Lower bounds from smaller clusters, for a biexciton with hole masses 5 and 1 and electron masses 3 and 2 in a plane

Four point charges move in a continuous plane, with H = Σ pᵢ²/2mᵢ + Σᵢ<ⱼ qᵢqⱼ/rᵢⱼ and ħ = 1. Particles 1 to 4 have charges +1, −1, −1, +1 and masses 5, 3, 2, 1. E is the bottom of the spectrum, at zero total momentum. Labels such as 12 name groups of particles. Bound E by splitting H.

Bounds are rounded outwards (lower ones down, upper ones up). Gaps, and percentages of them, come from the printed numbers.

If H is split into pieces, E is at least the sum of their ground energies. An attraction −g/r with kinetic energy νk²/2, where the momentum k is conjugate to the separation, has the ground energy −2g²/ν. An isolated pair has ν = 1/mᵢ + 1/mⱼ:
attracting pairs | g | ν | energy alone
12 | 1 | 8/15 | −3.75
13 | 1 | 0.7 | −20/7
24 | 1 | 4/3 | −1.5
34 | 1 | 1.5 | −4/3

Drop the repulsions (14, 23) and divide each particle's kinetic energy equally among its attractions. Rounded down, the pairs get ν₁₂ = 4/15; ν₁₃ = 0.35; ν₂₄ = 2/3; ν₃₄ = 0.75, so E ≥ −2[1/(4/15) + 1/0.35 + 1/(2/3) + 1/0.75] ≥ −18.881. Better, particle 1 gives 0.88 to 12 and 0.12 to 13; 2 gives all to 12; 3 gives 0.97 to 13 and 0.03 to 34; 4 gives 0.51 to 24 and 0.49 to 34. Then ν₁₂ = 0.5093; ν₁₃ = 0.509; ν₂₄ = 0.51; ν₃₄ = 0.505, and E ≥ −2[1/0.5093 + 1/0.509 + 1/0.51 + 1/0.505] ≥ −15.739.

At zero total momentum p₁ can be eliminated, and any combination Σcₙpₙ with cⱼ − cᵢ = 1 (and c₁ = 0) is conjugate to the separation of i and j. A semidefinite program picks
k₁₂ = p₂ + 0.26p₃ + 0.49p₄, ν₁₂ = 0.48
k₁₃ = 0.18p₂ + p₃ + 0.4p₄, ν₁₃ = 0.583
k₂₄ = −0.18p₂ + 0.11p₃ + 0.82p₄, ν₂₄ = 0.813
k₃₄ = 0.07p₂ − 0.28p₃ + 0.72p₄, ν₃₄ = 0.85
To three decimals, Σνk² is 0.529p₂² + 0.692p₃² + 1.196p₄² + 0.394p₂·p₃ + 0.4p₂·p₄ + 0.393p₃·p₄, and twice the kinetic energy is 0.533p₂² + 0.7p₃² + 1.2p₄² + 0.4p₂·p₃ + 0.4p₂·p₄ + 0.4p₃·p₄. Unrounded, the latter minus the former is positive semidefinite. So E ≥ −2[1/0.48 + 1/0.583 + 1/0.813 + 1/0.85] ≥ −12.411.

A triple can also keep part of a repulsion. Each takes a positive part of the kinetic form, which fixes its three ν (rounded here, with their shares of the isolated values; the rest of each is spent in triples that lack that pair). Its energy is at least inf (hφ)/φ for its Hamiltonian h and any φ > 0 (Barta). Here log φ is a polynomial of 255 terms in compactified distances, and Bernstein expansions verify the infimum. With optimized shares:
123: potential −0.62/r₁₂ − 0.75/r₁₃ + 0.83/r₂₃, with ν₁₂ = 0.3161 (59%), ν₁₃ = 0.4560 (65%), ν₂₃ = 0.2640 (32%). Its pair 13 alone would have −2.467, and the triple is above −2.5438.
124: potential −0.38/r₁₂ − 0.75/r₂₄ + 0.63/r₁₄, with ν₁₂ = 0.2112 (40%), ν₂₄ = 0.6948 (52%), ν₁₄ = 0.2616 (22%). Its pair 24 alone would have −1.619, and the triple is above −1.6469.
134: potential −0.25/r₁₃ − 0.66/r₃₄ + 0.37/r₁₄, with ν₁₃ = 0.2118 (30%), ν₃₄ = 0.7909 (53%), ν₁₄ = 0.2320 (19%). Its pair 34 alone would have −1.102, and the triple is above −1.1237.
234: potential −0.25/r₂₄ − 0.34/r₃₄ + 0.17/r₂₃, with ν₂₄ = 0.3967 (30%), ν₃₄ = 0.4918 (33%), ν₂₃ = 0.0310 (3.7%). Its pair 34 alone would have −0.4701, and the triple is above −0.7117, by a smaller φ of 71 terms.
So E ≥ −2.5438 − 1.6469 − 1.1237 − 0.7117 ≥ −6.027.

From above, 200 correlated Gaussians give E ≤ −5.270, in ball arithmetic. Relative to that energy:
pieces | E ≥ | gap | seconds
pairs, equal shares | −18.881 | 258% | –
pairs, tuned shares | −15.739 | 199% | –
pairs, mixed momenta | −12.411 | 136% | 0.03
triples | −6.027 | 14% | 220
Thus −6.027 ≤ E ≤ −5.270, from the row for triples. Triples close 89% of the gap that pairs leave.

The rest is uncertified. The triples' own trial energies add up to −5.893, so up to about 18% of their gap comes from bounding them, and the rest from the splitting. With the repulsions dropped, the best triples would give about −11.9. In the Gaussian state the repulsion is 1.64 (14) and 1.89 (23), or 49% of the pairs' gap of 7.141. Each triple's mean in that state exceeds its bound. The last column is the loss, relative to |E|, of the best splitting without that triple and its copies.
triple | mean | excess, over all copies | loss without it
123 | −2.3752 | 0.1686 | 29%
124 | −1.4208 | 0.2261 | 15%
134 | −0.9404 | 0.1833 | 7.9%
234 | −0.5339 | 0.1778 | 4.4%

The relaxations' optimal ⟨1/r⟩, beside the Gaussian state's:
pairs | coupling | pairs' optimum | triples' optimum | Gaussians
12 | −1 | 8.33 | 5.8 | 6.53
13 | −1 | 6.86 | 3.7 | 3.02
14 | +1 | dropped | 1.5 | 1.64
23 | +1 | dropped | 1.6 | 1.89
24 | −1 | 4.92 | 2.6 | 2.00
34 | −1 | 4.71 | 2.8 | 2.53